Casimir bounds for V₁₃ as a 13-site fragment of the face-centred cubic lattice

Sites 1, 2, 5…11, 13 are V⁴⁺ (s = 1/2); sites 3, 4, 12 are V³⁺ (s = 1). H = Σ J Sᵢ·Sⱼ over 24 bonds (model values, cm⁻¹):
J = 100 on 1–5, 2–6, 5–11, 6–13, 7–9, 8–10, 9–11, 10–13
J = 60 on 1–3, 2–4, 3–5, 3–7, 3–9, 4–6, 4–8, 4–10, 5–12, 6–12, 9–12, 10–12
J = 40 on 3–11, 4–13
J = 20 on 5–9, 6–10
Bound E₀, the lowest of its 27,648 energies, by splitting H into solvable pieces.

Bounds are rounded outwards (lower ones down, upper ones up). Gaps, the slack and its shares come from the printed numbers.

If H is a sum of pieces, E₀ is at least the sum of their lowest eigenvalues. S(A) sums the spins on the sites A, so S(A)² = Σ s(s+1) + 2Σ Sᵢ·Sⱼ. Two such spins of sizes a and b, coupled to c (written a ⊗ b → c), have S(A)·S(B) = [c(c+1) − a(a+1) − b(b+1)]/2. Images are under the 8 symmetries generated by (2 8)(6 10) and (1 2)(3 4)(5 6)(7 8)(9 10)(11 13).

Minimizing each bond, E₀ ≥ −12×60×(1/2)×(1 + 1) − 8×100×(1/2)×(1/2 + 1) − 2×40×(1/2)×(1 + 1) − 2×20×(1/2)×(1/2 + 1) = −1430. That would need S₅·S(1,3,9,11,12) = −3×0.75 − 2×1 = −4.25, below its minimum −2.25.

A star is a site with some of its neighbours. A linear program shares the couplings among stars:
  50 S₅·S(1,3,11,12) ≥ −50×(1/2)×(3 + 1) = −100; likewise S₆·S(2,4,12,13), S₉·S(3,7,11,12) and S₁₀·S(4,8,12,13)
  10 S₅·S(1,9,11,12) ≥ −10×(1/2)×(5/2 + 1) = −17.5; likewise S₆·S(2,10,12,13), S₉·S(5,7,11,12) and S₁₀·S(6,8,12,13)
  10 S₃·S(1,5,7) ≥ −10×1×(3/2 + 1) = −25; likewise S₃·S(1,7,9), S₄·S(2,6,8) and S₄·S(2,8,10)
  40 S₁₁·S(3,5,9) ≥ −40×(1/2)×(2 + 1) = −60; likewise S₁₃·S(4,6,10)
  40 S₁·S(3,5) ≥ −40×(1/2)×(3/2 + 1) = −50; likewise S₂·S(4,6), S₇·S(3,9) and S₈·S(4,10)
Pairs in several pieces get their full J: 40 + 2×10 = 60 on 1–3; 50 + 40 + 10 = 100 on 1–5, 5–11; 50 + 10 = 60 on 3–5, 5–12; 2×10 = 20 on 5–9 (and pairs equivalent by symmetry). So E₀ ≥ −4×100 − 4×17.5 − 4×25 − 2×60 − 4×50 = −890. No weights do better: ⟨Sᵢ·Sⱼ⟩ = −1 on 1–3, 2–4, 3–7, 4–8; −0.25 on 1–5, 2–6, 5–9, 6–10, 7–9, 8–10; −0.5 on 3–5, 3–9, 3–11, 4–6, 4–10, 4–13, 5–11, 6–13, 9–11, 10–13; −0.75 on 5–12, 6–12, 9–12, 10–12 obeys all such inequalities at this energy. But it makes S(3,5,9,11)² = 4.25 + 2×(−5×0.5 − 0.25) = −1.25, below its minimum 0.75.

Adding triangles and tetrahedra:
  20 S(3,5,9,11)² ≥ 20×(1/2)×(3/2) = 15; likewise S(4,6,10,13)²
  60 S₅·S(1,11,12) ≥ −60×(1/2)×(2 + 1) = −90; likewise S₆·S(2,12,13), S₉·S(7,11,12) and S₁₀·S(8,12,13)
  20 S₁·S(3,5) ≥ −20×(1/2)×(3/2 + 1) = −25; likewise S₂·S(4,6), S₇·S(3,9) and S₈·S(4,10)
  10 S(1,3,5)² ≥ 0; likewise S(2,4,6)², S(3,7,9)² and S(4,8,10)²
  20 S₃·S(1,7) ≥ −20×1×(1 + 1) = −40; likewise S₄·S(2,8)
  −20 S₅·S₉ ≥ −20×(1/2)×(1/2) = −5; likewise S₆·S₁₀
Pairs in several pieces get their full J: 3×20 = 60 on 1–3; 60 + 2×20 = 100 on 1–5; 40 + 20 = 60 on 3–5; 40 − 20 = 20 on 5–9; 60 + 40 = 100 on 5–11 (and pairs equivalent by symmetry). Subtract the squares' s(s+1) terms, 80×2 + 200×0.75 = 310. So E₀ ≥ 2×15 − 4×90 − 4×25 − 2×40 − 2×5 − 310 = −830. Bicliques such as S(3,5)·S(1,9,11) gain nothing.

S(A)², S(B)² and S(A)·S(B) commute, so mixed pieces are solvable too, bonded or not:
  34.8 S₅·S(1,3,11,12) + 2.9 S(1,3,11,12)² is least at 1/2 ⊗ 3 → 5/2: 34.8×(−2) + 2.9×12 = −34.8 [4 images]
  11 S₅·S(1,11,12) − 2.9 S(1,11,12)² is least at 1/2 ⊗ 2 → 3/2: 11×(−1.5) − 2.9×6 = −33.9 [4 images]
  14.2 S(5,9)·S(11,12) + 6.4 S(5,9)² is least at 1 ⊗ 3/2 → 1/2: 14.2×(−2.5) + 6.4×2 = −22.7 [2 images]
  28.4 S₁₁·S(3,5,9) + 3.6 S(3,5,9)² is least at 1/2 ⊗ 1 → 1/2: 28.4×(−1) + 3.6×2 = −21.2 [2 images]
  54.2 S₁·S(3,5) + 9 S(3,5)² is least at 1/2 ⊗ 3/2 → 1: 54.2×(−1.25) + 9×3.75 = −34 [4 images]
  −11.6 S₃·S₁₂ ≥ −11.6×1×1 = −11.6; likewise S₄·S₁₂
  11.6 S₅·S₁₁ ≥ −11.6×(1/2)×(1/2 + 1) = −8.7; likewise S₆·S₁₃, S₉·S₁₁ and S₁₀·S₁₃
Pairs in several pieces get their full J: 54.2 + 5.8 = 60 on 1–3; 54.2 + 34.8 + 11 = 100 on 1–5; 5.8 − 5.8 = 0 on 1–11, 1–12; 34.8 + 18 + 7.2 = 60 on 3–5; 28.4 + 2×5.8 = 40 on 3–11; 2×5.8 − 11.6 = 0 on 3–12; 12.8 + 7.2 = 20 on 5–9; 34.8 + 28.4 + 14.2 + 11.6 + 11 = 100 on 5–11; 34.8 + 14.2 + 11 = 60 on 5–12; 2×5.8 − 2×5.8 = 0 on 11–12 (and pairs equivalent by symmetry). Subtract the squares' s(s+1) terms, 76×0.75 + 54.8×2 = 166.6. So E₀ ≥ −4×34.8 − 4×33.9 − 2×22.7 − 2×21.2 − 4×34 − 2×11.6 − 4×8.7 − 166.6 = −723.2.

Any state's mean energy bounds E₀ from above. A collinear state with 3, 4, 5, 6, 9, 10 down frustrates 3–5, 3–9, 4–6, 4–10, 5–9, 6–10 and gives −8×30 − 8×25 − 2×20 + 2×5 + 4×30 = −350. In a coupled state Sᵢ acts as gᵢS(A) (projection theorem), with g = 1 at first. Joining A to B adds the energy K times the product S(A)·S(B), where K = Σ J gᵢgⱼ over the bonds between them:
  Align S(1,7) to 1: g = 1/2.
  Align S(2,8) to 1: g = 1/2.
  Align S(5,9) to 1: g = 1/2, inner bonds 20×0.25 = 5.
  Align S(6,10) to 1: g = 1/2, inner bonds 20×0.25 = 5.
  S(5,9) with S₁₁, 1 ⊗ 1/2 → 1/2: product (0.75 − 2 − 0.75)/2 = −1, K = 2×100×(1/2) = 100, energy −100; g scales by (2 − 1)/0.75 = 4/3 and −1/3.
  S(1,7) with S₃, 1 ⊗ 1 → 0: product (0 − 2 − 2)/2 = −2, K = 2×60×(1/2) = 60, energy −120.
  S(2,8) with S₄, 1 ⊗ 1 → 0: product (0 − 2 − 2)/2 = −2, K = 2×60×(1/2) = 60, energy −120.
  S(6,10) with S₁₃, 1 ⊗ 1/2 → 1/2: product (0.75 − 2 − 0.75)/2 = −1, K = 2×100×(1/2) = 100, energy −100; g scales by (2 − 1)/0.75 = 4/3 and −1/3.
  S(5,9,11) with S₁₂, 1/2 ⊗ 1 → 1/2: product (0.75 − 0.75 − 2)/2 = −1, K = 2×60×(2/3) = 80, energy −80; g scales by (0.75 − 1)/0.75 = −1/3 and 4/3.
  S(5,9,11,12) with S(6,10,13), 1/2 ⊗ 1/2 → 0: product (0 − 0.75 − 0.75)/2 = −0.75, K = 2×60×(2/3)×(4/3) = 320/3, energy −80.
So E₀ ≤ 2×5 − 2×100 − 2×120 − 2×80 = −590, with S = 0.

method | certified E₀ | relative gap to −615.13
24 bonds | ≥ −1430.00 | 132%
+ 179 stars | ≥ −890.00 | 45%
+ 16 triangles and tetrahedra | ≥ −830.00 | 35%
+ 24 bicliques | ≥ −830.00 | 35%
22 pieces as above | ≥ −723.20 | 18%
best mixed pieces found on pairs, ≤ 6 connected sites, stars or bicliques (<0.1 s) | ≥ −681.19 | 11%
SDP, ⟨O†O⟩ ≥ 0 for O linear in the spins (23 moments, <0.1 s) | ≥ −999.87 | 63%
SDP, O quadratic (481 moments, 0.3 s) | ≥ −622.26 | 1.2%
collinear | ≤ −350.00 | 43%
coupled | ≤ −590.00 | 4.1%
matrix-product state (15 multiplets kept, S = 0, 0.4 s) | ≤ −615.13 | 0

Uncertified ⟨Sᵢ·Sⱼ⟩, averaged over images, in the matrix-product state (coupled state in brackets): −0.943 (−1.000) on 1–3, −0.192 (0.000) on 1–5, 0.218 (0.000) on 3–5, −0.376 (0.000) on 3–11, 0.224 (0.250) on 5–9, −0.443 (−0.500) on 5–11, −0.692 (−0.667) on 5–12. The last split's slack, −615.13 + 723.2 = 108.07, divides among its pieces by how far their means in that state (from unrounded correlations) exceed their minima:
piece | mean | minimum | share with images
−11.6 S₃·S₁₂ | 3.4 | −11.6 | 28%
34.8 S₅·S(1,3,11,12) + 2.9 S(1,3,11,12)² | −28.0 | −34.8 | 25%
11 S₅·S(1,11,12) − 2.9 S(1,11,12)² | −28.7 | −33.9 | 19%
11.6 S₅·S₁₁ | −5.1 | −8.7 | 13%
14.2 S(5,9)·S(11,12) + 6.4 S(5,9)² | −19.8 | −22.7 | 5%
28.4 S₁₁·S(3,5,9) + 3.6 S(3,5,9)² | −18.5 | −21.2 | 5%
54.2 S₁·S(3,5) + 9 S(3,5)² | −32.8 | −34 | 4%
Rounding makes the shares total 99%.